Sums of squares for a spin-½ chain with XXZ, ZXX, XZX and ZZ terms

Each site n ∈ ℤ has a spin ½, with Pauli matrices Xₙ, Yₙ, Zₙ, and

H = Σₙ [−XₙXₙ₊₁Zₙ₊₂ − ZₙXₙ₊₁Xₙ₊₂ + XₙZₙ₊₁Xₙ₊₂ − ZₙZₙ₊₁].

Bound the ground-state energy per site, e, by writing H as a constant plus squares.

Bounds are rounded outwards (lower ones down, upper ones up), but values after ≈ are rounded to the nearest. Gaps come from the printed numbers.

Term by term, e ≥ −4. Anticommuting terms do better, with a term shared among its translates where that helps: (−X₁X₂Z₃ − Z₂Z₃ + X₃Z₄X₅)² = 3 and (−(1/3)Z₁X₂X₃ − (1/3)Z₂X₃X₄ − (1/3)Z₃X₄X₅)² = 1/3, so e ≥ −√3 − √(1/3) ≥ −2.310.

A square A†A has a nonnegative mean, and a Pauli string's lies in [−1, 1]. Write ≃ for equality once summed over translates.
A = 9 − 4Z₃Z₄ + 7X₁Z₂X₃ − 4X₂X₃Z₄ − 3X₂Z₃X₄ − 4Z₃X₄X₅ has A†A = 187 + 24Y₃Y₄ − 72Z₃Z₄ + 24X₂X₅ + 126X₁Z₂X₃ − 72X₂X₃Z₄ − 54X₂Z₃X₄ − 72Z₃X₄X₅ − 42X₁Y₂Y₃X₄ + 32X₂Y₃Y₄X₅ ≃ 187 + 24Y₁Y₂ − 72Z₁Z₂ + 24X₁X₄ − 72X₁X₂Z₃ + 72X₁Z₂X₃ − 72Z₁X₂X₃ − 10X₁Y₂Y₃X₄.
B = 4 − 2Z₃Z₄ + X₁Z₂X₃ − 2Z₁X₂X₃ + X₂Z₃X₄ − 2Z₃X₄X₅ has B†B = 30 − 4Y₁Y₂ − 16Z₃Z₄ − 4X₂X₅ + 8X₁Z₂X₃ − 16Z₁X₂X₃ + 8X₂Z₃X₄ − 16Z₃X₄X₅ + 2X₁Y₂Y₃X₄ ≃ 30 − 4Y₁Y₂ − 16Z₁Z₂ − 4X₁X₄ + 16X₁Z₂X₃ − 32Z₁X₂X₃ + 2X₁Y₂Y₃X₄.
C = 4 − 2Z₂Z₃ − 2X₁X₂Z₃ + X₂Z₃X₄ − 2X₃X₄Z₅ + X₃Z₄X₅ has C†C = 30 − 16Z₂Z₃ − 4Y₄Y₅ − 4X₁X₄ − 16X₁X₂Z₃ + 8X₂Z₃X₄ − 16X₃X₄Z₅ + 8X₃Z₄X₅ + 2X₂Y₃Y₄X₅ ≃ 30 − 4Y₁Y₂ − 16Z₁Z₂ − 4X₁X₄ − 32X₁X₂Z₃ + 16X₁Z₂X₃ + 2X₁Y₂Y₃X₄.
The summand of H is then ≃ (1/168) A†A + (1/56) B†B + (1/56) C†C − 367/168 − (1/84) X₁Y₂Y₃X₄, so e ≥ −367/168 − 1/84 = −123/56 ≈ −2.1964.

Matrix-product states of bond dimension χ give e ≤ −1.726 (χ = 2), −1.865 (χ = 4), −1.876 (χ = 8) and −1.877 (χ = 32). From its unrounded means, the best has ⟨A†A⟩ = 30.99, ⟨B†B⟩ = 3.5 and ⟨C†C⟩ = 3.5. With their weights these contribute 0.184 + 0.063 + 0.063 = 0.310 to its excess of about 0.319 over −123/56, and the leftover strings the rest. The best product state found has −1.561, which puts the correlation energy at about 0.316. Gaps to −1.877 below are fractions of that.

A semidefinite program finds the best squares built from all strings, of limited length, in a window of sites, with leftover terms of H bounded by their size:

most factors | most sites spanned | window | strings | e ≥ | gap | time
1 | 1 | 4 | 13 | −4 | 672% | 0.02 s
1 | 1 | 12 | 37 | −4 | 672% | 0.02 s
2 | 2 | 4 | 40 | −2.342 | 147% | 0.03 s
2 | 2 | 10 | 112 | −2.265 | 123% | 0.2 s
2 | 3 | 6 | 100 | −2.084 | 66% | 0.1 s
3 | 3 | 4 | 112 | −2.215 | 107% | 0.09 s
3 | 3 | 6 | 208 | −2.043 | 53% | 0.6 s
2 | 3 | 10 | 184 | −2.037 | 51% | 0.5 s
3 | 3 | 8 | 304 | −1.955 | 25% | 4 s
3 | 4 | 6 | 397 | −2.043 | 53% | 2 s

So −1.955 ≤ e ≤ −1.877. The lower bound comes from the row (3, 3, 8), by a separate certificate that is not printed. The row (2, 3, 10) falls from −2.037 to −2.072 when the squares may not use XₙXₙ₊₁ anywhere, −2.062 without Zₙ, −2.059 without ZₙZₙ₊₁, −2.057 without XₙYₙ₊₁, −2.057 without YₙXₙ₊₁, −2.047 without Xₙ, −2.044 without ZₙXₙ₊₁ and −2.044 without XₙZₙ₊₁. Other strings, which it uses no more than these, were not tested.

uncertified mean | best row's optimum | trial state
XₙXₙ₊₁Zₙ₊₂ | 0.494 | 0.463
ZₙXₙ₊₁Xₙ₊₂ | 0.494 | 0.463
XₙZₙ₊₁Xₙ₊₂ | −0.556 | −0.433
ZₙZₙ₊₁ | 0.410 | 0.519
YₙYₙ₊₁ | −0.478 | −0.515
XₙXₙ₊₃ | −0.378 | −0.253
XₙYₙ₊₁Yₙ₊₂Xₙ₊₃ | 0.372 | 0.245